An off-centre donor in a parabolic wire

The confinement has ω_x = 0.5 and ω_y = 0.5. In effective atomic units and without spin, H = ½p² + 0.125(x − 2)² + 0.125y² − 1/r. Enclose E, the lowest level with odd parity under y → −y and even parity under z → −z, in the 3D continuum.

Bounds, including intermediate ones, are rounded outwards (lower ones down, upper ones up). Gaps and percentages come from the printed numbers.

Expanded, H = H₀ − 1/r with H₀ = ½p² + 0.125ρ² − ½x + 0.5, where ρ² = x² + y². Its normal modes have Ω = 0.5 along x; Ω = 0.5 along y, with one quantum of 0.5 for the odd parity, and motion along z is free. So its spectrum in the sector starts at E₀ = 1.

Dropping the harmonic terms leaves the Coulomb level n = 2, so E ≥ −1/8. Giving 0.215p² to the attraction puts its level n = 2 at −0.125/0.43. Then H₀ − 0.215p² starts at 1·√0.57 ≥ 0.7549. Together, E ≥ 0.4642. From above, the trial function r e^(−λr) with nℓ, abs(m) = 2p, 1 has ⟨H⟩ = 0.5λ² − 0.5λ + 0.5 + 0.75/λ², and λ = 1.3 gives E ≤ 1.1388.

To prove E ≥ ε, show that H − ε has no negative eigenvalue. For a share t of the kinetic energy, write H − ε = [t(p² + λ²)/2 − 1/r] + W. The bracket is diagonal in the Sturmians, which are Coulomb functions with the common exponent λ and ⟨1/r⟩ = 1. Its entries are tλn − 1, with n = radial nodes + ℓ + 1, so only the first few are negative. If W ≥ 0, then W ≥ WP(PWP)⁻¹PW for any projector P (Aronszajn), and with P on a few Sturmians that leaves a finite matrix. For one function φ, with w = ⟨s, Wφ⟩ on each Sturmian s, the determinant changes sign, so that one negative eigenvalue is lifted, if ⟨φ, Wφ⟩ + Σw²/(tλn − 1) < 0. Sturmians left out of a table have w = 0.

Take t = 0.26, λ = 1.5 and ε = 0.56. Then H₀ − 0.13p² starts at 1·√0.74 ≥ 0.86023. That is at least ε + tλ²/2 = 0.8525, so W ≥ 0. For the single Sturmian φ with nℓ, abs(m) = 2p, 1,
  Wφ = [2.22/r − 1.185 + 0.125ρ² − ½x]φ.
The table has each operator's element between s and φ at λ = 1. By scaling, w is their sum with the weights −1.185/1.5 = −0.79, 0.125/1.5³ ≈ 0.037037 and −0.5/1.5² ≈ −0.22222, plus 2.22 for s = φ.
s (nℓ, abs(m)) | overlap | ρ² | x | w | tλn − 1 | w²/(tλn − 1)
2p, 1 | 2 | 12 | 0 | 1.084 | −0.22 | −5.341
3p, 1 | −1 | −18 | 0 | 0.1233 | 0.17 | 0.08943
3d, 2 | 0 | 0 | −3 | 0.6667 | 0.17 | 2.615
4p, 1 | 0 | 18√10/5 | 0 | 0.4216 | 0.56 | 0.3174
4d, 2 | 0 | 0 | √6/2 | −0.2722 | 0.56 | 0.1323
4f, 1 | 0 | −8√15/5 | 0 | −0.2295 | 0.56 | 0.09405
5p, 1 | 0 | −6√5/5 | 0 | −0.09938 | 0.95 | 0.010
5f, 1 | 0 | 2√30/5 | 0 | 0.08114 | 0.95 | 0.0069
The last column and ⟨φ, Wφ⟩ = 1.084 add up to −0.99 < 0. That lifts the bracket's only negative entry, so E ≥ 0.56.

A mixture φ = Σ c·s does better, at t = 0.23, λ = 1.5 and ε = 0.611. Then H₀ − 0.115p² starts at 1·√0.77 ≥ 0.87749. That covers ε + tλ²/2 = 0.86975. With ⟨X⟩ for ⟨s, Xφ⟩ at λ = 1.5,
  w = ⟨s, Wφ⟩ = 1.155·n·c − 1.236⟨1⟩ + 0.125⟨ρ²⟩ − 0.5⟨x⟩.
s (nℓ, abs(m)) | c | ⟨1⟩ | ⟨ρ²⟩ | ⟨x⟩ | w | tλn − 1 | w²/(tλn − 1)
2p, 1 | 6 | 8.667 | 26.67 | 2.667 | 5.148 | −0.31 | −85.49
3p, 1 | −1 | −6.0000 | −46.222 | −4.0000 | 0.1733 | 0.035 | 0.8581
3d, 2 | −2 | −4.0000 | −21.333 | −10.000 | 0.3474 | 0.035 | 3.448
4p, 1 | 0 | 1.054 | 37.10 | 2.530 | 2.070 | 0.38 | 11.28
4d, 2 | 0 | 1.633 | 26.13 | 5.988 | −1.746 | 0.38 | 8.022
4f, 3 | 0 | 0 | 0 | 5.333 | −2.667 | 0.38 | 18.72
4f, 1 | 0 | 0 | −15.61 | −1.377 | −1.263 | 0.38 | 4.198
5p, 1 | 0 | 0 | −14.31 | −0.5963 | −1.491 | 0.725 | 3.066
5d, 2 | 0 | 0 | −13.97 | −1.018 | −1.237 | 0.725 | 2.111
5f, 3 | 0 | 0 | 0 | −1.8856 | 0.9428 | 0.725 | 1.226
5f, 1 | 0 | 0 | 8.439 | 0.4869 | 0.8114 | 0.725 | 0.9081
5g, 2 | 0 | 0 | 6.719 | 0 | 0.8399 | 0.725 | 0.9730
6p, 1 | 0 | 0 | 2.103 | 0 | 0.2629 | 1.07 | 0.065
6d, 2 | 0 | 0 | 2.851 | 0 | 0.3564 | 1.07 | 0.12
6f, 1 | 0 | 0 | −1.377 | 0 | −0.1721 | 1.07 | 0.028
6g, 2 | 0 | 0 | −2.125 | 0 | −0.2656 | 1.07 | 0.066
Here Σ cw = 30.02 and the last column sums to −30.40. Their total is negative, so E ≥ 0.611.

Now P takes all Sturmians with n ≤ N. The upper bound is Rayleigh–Ritz's in the same shells, with its own λ, and both are checked in interval arithmetic.
N | functions | λ | t | lower | upper | gap/binding | seconds, given λ
2 | 1 | 1.5 | 0.26 | 0.56 | 1.14 | 1.7 | 0.02
3 | 3 | 1.6 | 0.21 | 0.611 | 0.85 | 0.72 | 0.02
4 | 7 | 1.6 | 0.2 | 0.638 | 0.741 | 0.31 | 0.02
6 | 22 | 1.6 | 0.19 | 0.656 | 0.682 | 0.078 | 0.02
8 | 50 | 2 | 0.133 | 0.6647 | 0.6711 | 0.019 | 0.04
11 | 125 | 2 | 0.13 | 0.66798 | 0.66871 | 0.0022 | 0.06
15 | 308 | 2 | 0.13 | 0.668448 | 0.668495 | 1.4e-4 | 0.3
18 | 525 | 2.5 | 0.091 | 0.6684776 | 0.6684838 | 1.9e-5 | 1
The binding energy obeys 0.3315162 ≤ E₀ − E ≤ 0.3315224, and relative gaps use its lower end. The earlier lower bounds fall short of the best upper one by 239% (free atom), 62% (shared kinetic energy), 33% (one-function projection) and 17% (mixture).

Keeping only the lowest angular momenta, at N = 15 and the same λ, with t searched afresh:
max ℓ | its weight in ψ at N = 18 (uncertified) | lower | upper
1 | 0.4982 | 0.54 | 1.08
2 | 0.3285 | 0.621 | 0.80
3 | 0.1128 | 0.647 | 0.715
4 | 0.0403 | 0.657 | 0.686
5 | 0.0125 | 0.6628 | 0.6757

The best Ritz function's moments (uncertified), with the first trial's in brackets, are ⟨1/r⟩ ≈ 0.405 (0.650), ⟨x²⟩ ≈ 3.67 (0.888), ⟨y²⟩ ≈ 2.71 (2.66), ⟨z²⟩ ≈ 2.88 (0.888) and ⟨x⟩ ≈ 1.63 (0).

Varying the offset, which leaves E₀ the same:
offset | binding at least | at most
0.2 | 0.45498 | 0.45500
1.2 | 0.40347 | 0.40348
2 | 0.33151 | 0.33153
2.6 | 0.27937 | 0.27956

The sector's lowest level of H + gx is concave in g, and its slope is the mean ⟨x⟩. So the chords between lower bounds at ±g and E ≤ 0.6684838 enclose that mean.
g | lower at g | lower at −g | mean ≥ | ≤
0.1 | 0.8113231 | 0.4841397 | 1.42 | 1.85
0.01 | 0.6845734 | 0.6519656 | 1.608 | 1.652
0.002 | 0.6717298 | 0.6652081 | 1.623 | 1.638